Bose–Hubbard model on the two-leg ladder at filling 2

Each site of the infinite two-leg ladder holds any number of bosons, n = b†b. A site has 2 leg bonds and 1 rung bond.
H = −Σ_leg K_ij − 2 Σ_rung K_ij + Σ u_i, with K_ij = b_i†b_j + h.c. and u = 50n(n − 1).
Bound e, the lowest energy per site at mean density ⟨n⟩ = 2.

Bounds and percentage ranges are rounded outwards (lower ends down, upper ends up). Gaps and other percentages come from the printed numbers.

Anderson's bound writes H as a sum of overlapping cluster Hamiltonians h, each at least its lowest level. A chemical potential handles the density: replacing u by v = u − 110n shifts e by −220. Each h conserves N = Σ n, so small N can be diagonalized (levels at or near the minimum are rounded down, to certified floors). For the tail of large N, h is bounded by a sum of one-site floors, since ±K_ij ≤ n_i + n_j.
A leg bond has h = −K₁₂ + ¼(v₁ + v₂). On |2, 2⟩, |3, 1⟩, |4, 0⟩ (symmetrized) it is [−60, −2√3, 0; −2√3, −35, −2; 0, −2, 40]. For N = 0…4 the lowest levels are 0, −28.5, −55.159, −59.5576, −60.47185. For whole n the floor is 12.5n² − 41n ≥ 20n − 72 on each end, so h ≥ 20N − 144, which is at least −44 from N = 5 on.
A rung bond has 2 times the h of a leg bond.
So e ≥ 220 − 60.47185 + 1/2 × (−120.9437) ≥ 99.0563.

Trial states bound e from above. The best Gutzwiller product of one-site states that was found has n = 2. On-site energy 100 and hopping 0 give e ≤ 100.0000. Products of clusters of 2 sites, holding all the rung bonds, give 99.7611. A pair gas starts from n = 2 everywhere, with energy 100. Exciting a bond to (|3, 1⟩ + |1, 3⟩)/√2 costs Δ = 100, with matrix element τ = 2√3 and 4√3 on leg and rung bonds. Let ψ be the square root of a distribution that excites disjoint bonds with weight y² each, y = 0.034 and 0.069. As ψ ≥ 0 and no off-diagonal element of H is positive, other hops can be dropped, and a bond that is excited with probability w adds at most w(Δ − 2τ/y). The monomer–dimer recursion gives w ≥ 0.001141 and 0.004716. With 1 and 1/2 bonds per site that adds at most −0.3561, so e ≤ 99.6439. Matrix-product states of bond dimension 2, 4, 8 and 12 give 99.8415, 99.6616, 99.6382 and 99.6380.

In the table, a cluster's bonds first have equal weights within a class, each with its share of its ends. Then each u, n and bond gets its own weight. The chemical potential is optimized for every entry. Sectors up to the listed N are certified one by one, on symmetric states, which hold the lowest level by Perron–Frobenius. A star is all the bonds at one site. A double star is a bond and every bond that touches it. 'With all neighbours' adds every adjacent site, and all bonds among them. Gaps from the reweighted bounds to 99.6380 are relative to T = 0.729, the size of the hopping energy in the matrix-product state.
clusters | sites | N ≤ | states in the largest sector | e ≥ (equal) | e ≥ (reweighted) | gap | seconds
bonds | 2, 2 | 24 | 13 | 99.0563 | 99.0563 | 80% | 0.1
stars | 4 | 12 | 252 | 99.4857 | 99.6011 | 5.1% | 0.4
4-rings | 4 | 12 | 119 | 99.5147 | 99.5147 | 17% | 0.1
double stars | 6, 6 | 21 | 32890 | 99.5193 | 99.6249 | 1.8% | 100
two 4-rings on one bond | 6 | 17 | 6666 | 99.5778 | 99.6305 | 1.0% | 2
bonds with all neighbours | 6, 6 | 17 | 13167 | 99.5673 | 99.6299 | 1.1% | 10

Once averaged over the lattice's symmetries, a state has the same ⟨n⟩, ⟨u⟩ and ⟨K⟩ throughout each class, and reweighting exploits that. The optimum of the equally weighted two 4-rings on one bond has these uncertified averages:
part | averages | its best share of the class's u or K
α: 4 sites of degree 2 | ⟨n⟩ = 2.00, ⟨u⟩ = 100.54 | 0.05
β: 2 sites of degree 3 | ⟨n⟩ = 2.00, ⟨u⟩ = 100.23 | 0.95
4 leg bonds α–β | ⟨K⟩ = 0.35 | 1.00
2 rung bonds α–α | ⟨K⟩ = 0.55 | 0.05
1 rung bond β–β | ⟨K⟩ = 0.40 | 0.95
After reweighting, ⟨u⟩ = 100.38 on sites, ⟨K⟩ = 0.27 on leg bonds and ⟨K⟩ = 0.48 on rung bonds. Leaving the weights of n, of u or of the bonds unoptimized gives 99.5892, 99.5864 or 99.5805. With all weights free, also making equivalent sites agree on every P(n) up to n = 5 adds nothing visible. At the reweighted optimum (99.6305) the 6-site cluster has N = 12, and P(n) ≈ <0.001, 0.004, 0.992, 0.004, <0.001, … on a site of degree 3, against <0.001, 0.004, 0.993, 0.003, <0.001, … in the matrix-product state. Thus 99.6305 ≤ e ≤ 99.6380, and the Gutzwiller bound is too high by 49% to 51% of T.

With the hopping scaled by s, using reweighted two 4-rings on one bond (the Gutzwiller bound stays at 100):
s | e ≥
1/4 | 99.9772
1/2 | 99.9088
3/4 | 99.7939
5/4 | 99.4171
3/2 | 99.1512
2 | 98.4505
As e is concave in s, the true hopping energy at s = 1 is at least (99.4171 − 99.638)/0.25 = −0.8836 and at most (99.638 − 99.7939)/0.25 = −0.6236.